Young-diagram inequalities for the SU(4) ladder with staggered dimerization

For each n ∈ ℤ, the sites aₙ and bₙ have four states (colours), P swaps two sites, and

H = Σₙ [2 P(bₙ, aₙ₊₁) + P(aₙ, bₙ₊₁) + 4 P(aₙ, bₙ)].

Bound the ground-state energy per cell, e, in exact rationals.

Bounds and percentage ranges are rounded outwards (lower ends down, upper ends up), but values after ≈ are rounded to the nearest. The gap and percentages come from the printed bounds.

Averaged over n, let x = ⟨P(bₙ, aₙ₊₁)⟩, y = ⟨P(aₙ, bₙ₊₁)⟩ and z = ⟨P(aₙ, bₙ)⟩, so that e = 2x + y + 4z. A block here is two groups of sites, with one coupling inside each and one between them. The sum P(A) of all swaps in a group equals Σ(column − row) over the boxes of its Young diagram, which has at most four rows and is written by row lengths. The swaps across are P(A; B) = P(A ∪ B) − P(A) − P(B), and α⊗β → γ gives the diagrams of A, B and A ∪ B. A block's lowest level, averaged over its images under the lattice's symmetries, is a linear inequality on the means, and a linear program combines these.

Single bonds give x ≥ −1, y ≥ −1 and z ≥ −1, so e ≥ −2 − 1 − 4 = −7. Such blocks of three, four, five or six gain nothing in x, y and z alone.

Bring in the uncoupled p = ⟨P(aₙ, aₙ₊₁) + P(bₙ, bₙ₊₁)⟩/2, which must cancel in the end:
- P(a₁, b₁, a₃, b₃; a₂, b₂) is least for [211]⊗[2] → [2211], at −5 + 2 − 1 = −4, tied with [22]⊗[11] → [2211], [22]⊗[2] → [222] and [31]⊗[11] → [3111], so x + y + 2p ≥ −2.
- 2P(a₁, a₂; b₁) − P(a₁, a₂) is least for [11]⊗[1] → [111], at 2(−3 + 1) − (−1) = −3, tied with [2]⊗[1] → [21], so 2x + 2z − p ≥ −3.
- 2P(b₁, b₂; a₁) − P(b₁, b₂) is least for [11]⊗[1] → [111], at 2(−3 + 1) − (−1) = −3, tied with [2]⊗[1] → [21], so 2y + 2z − p ≥ −3.
Then e = (1/2)(x + y + 2p) + (3/4)(2x + 2z − p) + (1/4)(2y + 2z − p) + 2z ≥ −1 − 9/4 − 3/4 − 2 = −6. An optimal point is x = −2/3, y = −2/3, z = −1, p = −1/3.

All two-group blocks of up to six among seven consecutive sites (ordered a₁, b₁, a₂, …), with 9 unknowns, give e ≥ −65/11 ≈ −5.9091 from 6 inequalities, a separate certificate that is not printed. The uncoupled p was picked with hindsight, by trying subsets of the means in this program's certificate.

From above, take products of antisymmetrized blocks. A swap is −1 inside one, and between blocks its mean is the chance of equal colours. Periods of 1, 2, 3 and 4 cells were searched.
- Single sites, repeated every cell: give colour 1 to a₁ and colour 2 to b₁. Then x = 0, y = 0 and z = 0, so e ≤ 0.
- Pairs, repeated every two cells: antisymmetrize a₁b₁ in colours {1, 2} and a₂b₂ in colours {3, 4}. Then x = 0, y = 0 and z = −1, so e ≤ −4.
- Up to four sites, repeated every two cells: antisymmetrize a₁b₁a₂b₂ in a singlet. Then x = (−1 + 1/4)/2 = −3/8, y = (−1 + 1/4)/2 = −3/8 and z = −1, so e ≤ −41/8 = −5.125.

Numerically, weighted clusters of 8 sites certify e ≥ −5.598 (2 s), and a matrix-product state of bond dimension 32 certifies e ≤ −5.346 (5 s). The gap between the rational bounds −65/11 (from all two-group blocks) and −41/8 is 0.784, about 11% of the best upper bound's depth below the infinite-temperature energy of 1.75. By the numerical bounds, the rational lower bound's own error is 39 to 72% of that gap.

The matrix-product state has x = −0.5417, y = −0.3690, z = −0.9736 and p = −0.3551 (uncertified). Its excess over −6, which includes its own error, is the sum of each inequality's slack times its multiplier:

inequality | slack | multiplier | product
x + y + 2p ≥ −2 | 0.3791 | 1/2 | 0.1896
2x + 2z − p ≥ −3 | 0.3245 | 3/4 | 0.2434
2y + 2z − p ≥ −3 | 0.6699 | 1/4 | 0.1675
z ≥ −1 | 0.0264 | 2 | 0.0528

These products, from the rounded means, add up to 0.6533.